When does a Dirac level dive? Critical couplings of the well 1/r^(1/3) in two dimensions

In the continuum in two dimensions (ħ = c = 1, unit mass), the radial Dirac equations are G′ + κG/r = (1 + E − V)F and F′ − κF/r = (1 − E + V)G. Here V = −ζf, with f = 1/r^(1/3). For κ = −1/2, 1/2 and −3/2, bound the ζ at which the lowest level reaches the lower continuum, E = −1. Errors are relative to that ζ.

Bounds are rounded outwards (lower ones down, upper ones up). Errors come from the printed numbers.

At E = −1, eliminating F leaves the form ∫[(G′ + κG/r)²/(ζf) + (2 − ζf)G²] dr, which is positive until the level dives. Completing the square with any y(r) gives ζ ≥ inf L, where L = (2 + y′ − 2κy/r)/((1 + y²)f). Setting the form to zero for a trial G, with averages in G², gives ζ ≤ (1 + √(1 + PK))/P, with P = ⟨f⟩ and K = ⟨(G′/G + κ/r)²/f⟩. From a simple start, and with coefficients from convex optimization, each step adds the term that does best and can be rounded and proved in interval arithmetic, with near ties going to the shorter formula. A few of the others, picked by rank, are compared with it, using unrounded and uncertified optima. The tables give L at a few radii, the lower bound's error, and the time to round and prove it. Errors are measured from the middle of a validated node count's interval.

Take κ = −1/2.
1. With y = 0.4, L = (2 + 0.4/r)/(1.16f) ≥ 1.9, tightest at r ≈ 0.40.
2. Adding ln(1 + 10r) removes 93% of the error. That gain would be 97% as large with r/(1 + r) and 49% with r e^(−5r). With y = 0.055 + 0.19 ln(1 + 10r), y′ + y/r = 0.055/r + 0.19 ln(1 + 10r)/r + 1.9/(1 + 10r) and L ≥ 2.126, tightest at r ≈ 0.79.
3. Adding ln(1 + 0.5r) removes 82% of the error. That gain would be 98% as large with e^(−0.5r) and 43% with 1/(0.1 + r). With y = 0.07 + 0.1629 ln(1 + 10r) + 0.138 ln(1 + 0.5r), y′ + y/r = 0.07/r + 0.1629(ln(1 + 10r)/r + 10/(1 + 10r)) + 0.138(ln(1 + 0.5r)/r + 1/(2 + r)) and L ≥ 2.1394, tightest at r ≈ 0.081 and 0.75.
4. Adding r/(0.01 + r²) removes 47% of the error. That gain would be 83% as large with r e^(−10r) and 16% with r/√(0.01 + r²). With y = 0.052 + 0.173 ln(1 + 10r) + 0.116 ln(1 + 0.5r) + 0.00165r/(0.01 + r²), y′ + y/r = 0.052/r + 0.173(ln(1 + 10r)/r + 10/(1 + 10r)) + 0.116(ln(1 + 0.5r)/r + 1/(2 + r)) + 0.33/(1 + 100r²)² and L ≥ 2.1408, tightest at r ≈ 0.17 and 0.94.
A node count gives 2.14238 < ζ < 2.14239.
step | L(0.05) | L(0.26) | L(0.68) | L(1.4) | L(3) | error | time
1 | 3.18 | 1.95 | 1.96 | 2.20 | 2.65 | 11% | 7 ms
2 | 2.139 | 2.154 | 2.127 | 2.140 | 2.208 | 0.76% | 50 ms
3 | 2.1475 | 2.1426 | 2.1395 | 2.1403 | 2.1406 | 0.14% | 0.1 s
4 | 2.1443 | 2.1417 | 2.1412 | 2.1413 | 2.1445 | 0.074% | 0.2 s
G = √r e^(−1.1r) has P ≈ 1.17410 and K = ⟨1.1²/f⟩ ≈ 1.10771, so ζ ≤ 2.1436 (0.057%).

Take κ = 1/2.
1. With y = −0.4, L = (2 + 0.4/r)/(1.16f) ≥ 1.9, tightest at r ≈ 0.40.
2. Adding 1/√r removes 97% of the error. That gain would be 92% as large with 1/(0.5 + r). With y = 0.9 − 1.125/√r, y′ − y/r = −0.9/r + 1.6875/r^(3/2) and L ≥ 2.649, tightest at r ≈ 0.17 and 1.2.
3. Adding r e^(−r) removes 80% of the error. That gain would be 95% as large with r/(1 + r²). With y = 0.997 − 1.153/√r − 0.167r e^(−r), y′ − y/r = −0.997/r + 1.7295/r^(3/2) + 0.167r e^(−r) and L ≥ 2.6677, tightest at r ≈ 0.94 and 2.5.
A node count gives 2.67232 < ζ < 2.67233.
step | L(0.07) | L(0.43) | L(1.1) | L(2) | L(4) | error | time
1 | 2.74 | 1.91 | 2.10 | 2.39 | 2.87 | 29% | 7 ms
2 | 2.703 | 2.670 | 2.651 | 2.675 | 2.830 | 0.87% | 70 ms
3 | 2.7039 | 2.6767 | 2.6682 | 2.6694 | 2.6929 | 0.17% | 0.1 s
G = r^(3/2) e^(−1.4r) has P ≈ 0.942506 and K = ⟨(2/r − 1.4)²/f⟩ ≈ 1.41042, so ζ ≤ 2.6804 (0.30%).

Take κ = −3/2.
1. With y = 0.45, L = (2 + 1.35/r)/(1.2025f) ≥ 2.75, tightest at r ≈ 1.3.
2. Adding r/(2 + r) removes 96% of the error. That gain would be 98% as large with e^(−0.5r). With y = 0.14 + 0.696r/(2 + r), y′ + 3y/r = 0.42/r + 0.696(8 + 3r)/(2 + r)² and L ≥ 2.8683, tightest at r ≈ 2.1.
3. Adding r/√(4 + r²) removes 80% of the error. That gain would be 80% as large with r e^(−2r). With y = 0.12 + 1.062r/(2 + r) − 0.2282r/√(4 + r²), y′ + 3y/r = 0.36/r + 1.062(8 + 3r)/(2 + r)² − 0.2282(16 + 3r²)/(4 + r²)^(3/2) and L ≥ 2.8725, tightest at r ≈ 0.62, 1.3 and 2.9.
A node count gives 2.873572 < ζ < 2.873573.
step | L(0.3) | L(0.86) | L(1.6) | L(2.6) | L(4) | error | time
1 | 3.62 | 2.82 | 2.77 | 2.88 | 3.09 | 4.3% | 10 ms
2 | 2.9052 | 2.8721 | 2.8706 | 2.8703 | 2.8980 | 0.18% | 40 ms
3 | 2.8918 | 2.8728 | 2.8727 | 2.8726 | 2.8757 | 0.037% | 0.1 s
G = r^(3/2) e^(−1.1r) has P ≈ 0.869706 and K = ⟨1.1²/f⟩ ≈ 1.43592, so ζ ≤ 2.87409 (0.018%).

The local and trial bounds alone prove that κ = −1/2 dives before κ = 1/2, and prove that κ = 1/2 dives before κ = −3/2.